A conformal image of the disc, of degree 7

The region is the image of |z| < 1 under f = z + z²/2 + z³/4 + 3z⁴/16 + z⁵/20 + z⁶/24 + z⁷/28. Bound the lowest eigenvalue λ of the continuum −∇² with a hard wall.

Bounds are rounded outwards (lower ones down, upper ones up). Gaps and percentages come from the printed bounds.

Here f′ = 1 + z + 3z²/4 + 3z³/4 + z⁴/4 + z⁵/4 + z⁶/4. As (1 − z)f′ = 1 − z²/4 − z⁴/2 − z⁷/4 has a positive real part, f is close-to-convex and so one-to-one (Kaplan). Pulled back to the disc, with z = r exp(iθ), the problem is −∇²ψ = λ|f′|²ψ. The area is π(1 + 1/2 + 3/16 + 9/64 + 1/80 + 1/96 + 1/112) ≤ 1.85998π, so with j = 2.4048255…, Faber–Krahn gives λ ≥ j²/1.85998 ≥ 3.109. The trial state 1 − r² gives λ ≤ 1/(1/6 + 1/24 + 3/320 + 3/640 + 1/3360 + 1/5376 + 1/8064) ≤ 4.485. The torsion function solves −∇²w₁ = |f′|² term by term:

source | term of w₁ | ∫source×w₁/π
1 | (1 − r²)/4 | 1433/7680
r² | (1 − r⁴)/16 | 0.0654188
9r⁴/16 | (1 − r⁶)/64 | 0.0189821
9r⁶/16 | 9(1 − r⁸)/1024 | 0.0116346
r⁸/16 | (1 − r¹⁰)/1600 | 0.0008753
r¹⁰/16 | (1 − r¹²)/2304 | 0.0006327
r¹²/16 | (1 − r¹⁴)/3136 | 0.0004790
2r × cos θ | (r − r³)/4 × cos θ | 511/7680
3r³/2 × cos θ | (r − r⁵)/16 × cos θ | 0.0257611
9r⁵/8 × cos θ | 3(r − r⁷)/128 × cos θ | 0.0118472
3r⁷/8 × cos θ | 3(r − r⁹)/640 × cos θ | 0.0026746
r⁹/8 × cos θ | (r − r¹¹)/960 × cos θ | 0.0006445
r¹¹/8 × cos θ | (r − r¹³)/1344 × cos θ | 0.0004880
3r²/2 × cos 2θ | (r² − r⁴)/8 × cos 2θ | 0.0139788
3r⁴/2 × cos 2θ | 3(r² − r⁶)/64 × cos 2θ | 0.0085786
3r⁶/8 × cos 2θ | (r² − r⁸)/160 × cos 2θ | 0.0014532
3r⁸/8 × cos 2θ | (r² − r¹⁰)/256 × cos 2θ | 0.0010509
r¹⁰/8 × cos 2θ | (r² − r¹²)/1120 × cos 2θ | 0.0002653
3r³/2 × cos 3θ | 3(r³ − r⁵)/32 × cos 3θ | 0.0050293
r⁵/2 × cos 3θ | (r³ − r⁷)/80 × cos 3θ | 0.0011319
3r⁷/8 × cos 3θ | (r³ − r⁹)/192 × cos 3θ | 0.0006123
3r⁹/8 × cos 3θ | 3(r³ − r¹¹)/896 × cos 3θ | 0.0004628
r⁴/2 × cos 4θ | (r⁴ − r⁶)/40 × cos 4θ | 0.0004408
r⁶/2 × cos 4θ | (r⁴ − r⁸)/96 × cos 4θ | 0.0003193
3r⁸/8 × cos 4θ | (r⁴ − r¹⁰)/224 × cos 4θ | 0.0001816
r⁵/2 × cos 5θ | (r⁵ − r⁷)/48 × cos 5θ | 1/4608
r⁷/2 × cos 5θ | (r⁵ − r⁹)/112 × cos 5θ | 0.0001639
r⁶/2 × cos 6θ | (r⁶ − r⁸)/56 × cos 6θ | 0.0000797

The last column adds up to m₁ ≤ 0.42653. The disc with the same torsional rigidity πm₁ has a lower level (Kohler-Jobin), so λ ≥ j²/√(8m₁) ≥ 3.1307. Iterate −∇²wₙ₊₁ = |f′|²wₙ exactly, with mₙ = ∫|f′|²wₙ/π and m₀ = area/π. Then wₙ has the energy m₂ₙ₋₁/m₂ₙ, an upper bound, and the variance m₂ₙ₋₂/m₂ₙ − (m₂ₙ₋₁/m₂ₙ)². From below, Payne–Rayner's (∫ψ)² ≥ (4π/λ)∫ψ² gives λ²ⁿ⁺¹ ≥ 4/m₂ₙ, and Temple can use λ₂ ≥ 6.21, twice Faber–Krahn's bound (Krahn–Szegő).

n | m₂ₙ₋₁ | m₂ₙ | variance | Payne–Rayner | Temple | upper | Temple's gap/upper | time so far
1 | 0.42652823 | 0.13103413 | 3.60 | 3.1253 | 2.037 | 3.256 | 37% | 4 ms
2 | 0.041534158 | 0.013231521 | 0.050 | 3.1339 | 3.122 | 3.1391 | 0.54% | 30 ms
3 | 0.0042189587 | 0.0013454685 | 0.00165 | 3.1345 | 3.13514 | 3.135681 | 0.017% | 0.1 s

The best mixtures of the first two, three and four iterates put λ in [3.1284, 3.1361], [3.135539, 3.135559] and [3.135557, 3.135558]. Against the last upper bound, Faber–Krahn is 0.85% too low, and Kohler-Jobin 0.15%.